Stability against breakup of d p K⁻ π⁻

Four point charges move in continuous three-dimensional space, with H = Σ pᵢ²/2mᵢ + Σᵢ<ⱼ qᵢqⱼ/rᵢⱼ and ħ = 1. Particles 1 to 4 are d, p, K⁻, π⁻, with charges +1, +1, −1, −1 and masses 17.75, 8.88, 4.672, 1.321 in muon masses, so that energies are in muonic hartree. Only Coulomb forces act, and nothing decays. E is the bottom of the spectrum, at zero total momentum. Labels such as 13 name groups of particles. Is there a bound state, and by how much?

All bounds are rounded outwards (lower ones down, upper ones up), with T and the required −V rounded up. Percentages come from the printed numbers and, except the first trial function's, are rounded down.

By the HVZ theorem the continuum starts at the lowest breakup into two fragments. A trial energy proves binding only against lower bounds on those. A fragment with no attraction counts as 0, and a pair with attraction −g/r and ν = 1/mᵢ + 1/mⱼ has −g²/(2ν). Triples are bounded below by a verified local energy (Barta) or by their pairs. Upper bounds come from Gaussians or from their own breakups. Rounded outwards:
13 (d K⁻): g = 1, ν = 1/17.75 + 1/4.672, energy [−1.84926, −1.84925]
14 (d π⁻): g = 1, ν = 1/17.75 + 1/1.321, energy [−0.61475, −0.61474]
23 (p K⁻): g = 1, ν = 1/8.88 + 1/4.672, energy [−1.53068, −1.53067]
24 (p π⁻): g = 1, ν = 1/8.88 + 1/1.321, energy [−0.57497, −0.57496]
123 (d p K⁻): [−1.87090, −1.85846], at least 0.49% below its pair 13
124 (d p π⁻): [−0.65855, −0.65654], at least 6.7% below its pair 14
134 (d K⁻ π⁻): [−1.85200, −1.84925], not shown to be below its pair 13
234 (p K⁻ π⁻): [−1.53324, −1.53067], not shown to be below its pair 23

The breakups are:
fragments | their charges | energy
13 + 24 | 0, 0 | [−2.42423, −2.42421]
14 + 23 | 0, 0 | [−2.14543, −2.14541]
123 + 4 | +1, −1 | [−1.87090, −1.85846]
134 + 2 | −1, +1 | [−1.85200, −1.84925]
234 + 1 | −1, +1 | [−1.53324, −1.53067]
124 + 3 | +1, −1 | [−0.65855, −0.65654]
12 + 34 | +2, −2 | 0
The lowest is 13 + 24.

A first trial function is exp(−Σ aᵢⱼrᵢⱼ²), with a₁₃ = 3.9, a₁₄ = 0.0032, a₂₃ = 0.018, a₂₄ = 0.37 and the rest zero. Its kinetic energy is (3/2)Σaν ≈ (3/2)(3.9 × 0.2704 + 0.0032 × 0.8133 + 0.018 × 0.3267 + 0.37 × 0.8696) ≈ 2.077. Each ⟨1/r⟩ is √(8/(πΩ)), where Ω is the pair's resistance in a network of conductances aᵢⱼ: Ω₁₂ = 47.42, Ω₁₃ = 0.2562, Ω₁₄ = 49.29, Ω₂₃ = 47.24, Ω₂₄ = 2.683, Ω₃₄ = 49.11. The potential energy is 0.2317 − 3.153 − 0.2273 − 0.2322 − 0.9742 + 0.2277 ≈ −4.127. The total, about −2.050, is 15% short of −2.42423.

Sums of such Gaussians, with every aᵢⱼ locally optimized as a random search adds terms, under a growing cap on their widths, give in ball arithmetic the upper bounds U. Margins are relative, and rounded down.
Gaussians | U | margin below −2.42423 | seconds
1 | −2.054 | −15.3% | 0.1
3 | −2.346 | −3.23% | 0.5
8 | −2.415 | −0.381% | 1.5
20 | −2.42298 | −0.0516% | 3.4
60 | −2.44768 | 0.967% | 5.6
200 | −2.44953 | 1.04% | 16

U first passes −2.42423 with 60 Gaussians. The system is bound, by at least 0.0253. A separate splitting of H into triples gives E ≥ −2.7554, so the binding energy is at most 0.332.

In the last trial state (⟨1/r⟩ is rounded so as to raise the energy, and ⟨r⟩ is uncertified):
pairs | qᵢqⱼ | ⟨1/r⟩ | ⟨r⟩ | ⟨r⟩ of the pair alone
12 | +1 | 1.0021 | 1.39 | –
13 | −1 | 3.3322 | 0.476 | 0.406
14 | −1 | 0.83461 | 1.77 | 1.22
23 | −1 | 1.3765 | 1.32 | 0.490
24 | −1 | 1.1184 | 1.32 | 1.30
34 | +1 | 0.76068 | 1.83 | –
Its potential energy is thus V ≤ −4.8989, and its kinetic energy is found to be T ≤ 6.0629/m₁ + 1.7003/m₂ + 6.5011/m₃ + 0.69354/m₄. For other masses the same state, best dilated, gives E ≤ −V²/(4T). That proves binding if it's below each breakup whose fragments don't have opposite charges, since a 1/r tail binds any that do. For example:
change | T | E ≤ | those breakups ≥ | verdict
m₁ × 0.8 | 2.5350 | −2.3667 | −2.3327 (13 + 24) | bound
m₁ × 1.25 | 2.3813 | −2.5195 | −2.5047 (13 + 24) | bound
m₂ × 0.8 | 2.4975 | −2.4023 | −2.4062 (13 + 24) | undecided
m₂ × 1.25 | 2.4113 | −2.4882 | −2.4396 (13 + 24) | bound
m₃ × 0.8 | 2.7975 | −2.1447 | −2.1188 (13 + 24) | bound
m₃ × 1.25 | 2.1713 | −2.7632 | −2.7721 (13 + 24) | undecided
m₄ × 0.8 | 2.5809 | −2.3246 | −2.3215 (13 + 24) | bound
m₄ × 1.25 | 2.3446 | −2.5589 | −2.5455 (13 + 24) | bound
At the original masses it's enough that −V ≥ 4.8738 > √(4 × 2.4496 × 2.42423). The repulsions add up to at most 1.763 and can only raise thresholds, so they could all be 1.4% stronger.

Suppose that only one level of the trial state's symmetry lay below ρ = −2.42423, which isn't proved. With the state's variance of 0.247 and ρ − U ≥ 0.0253, Temple's inequality would give E ≥ −2.449530 − 0.247/0.0253 ≥ −12.22, no better than −2.7554. A further calculation, which weights the residual by the inverse kinetic energy (Lehmann and Goerisch), would give −2.4687. Without the hypothesis, this shows only that some level lies between that value and ρ.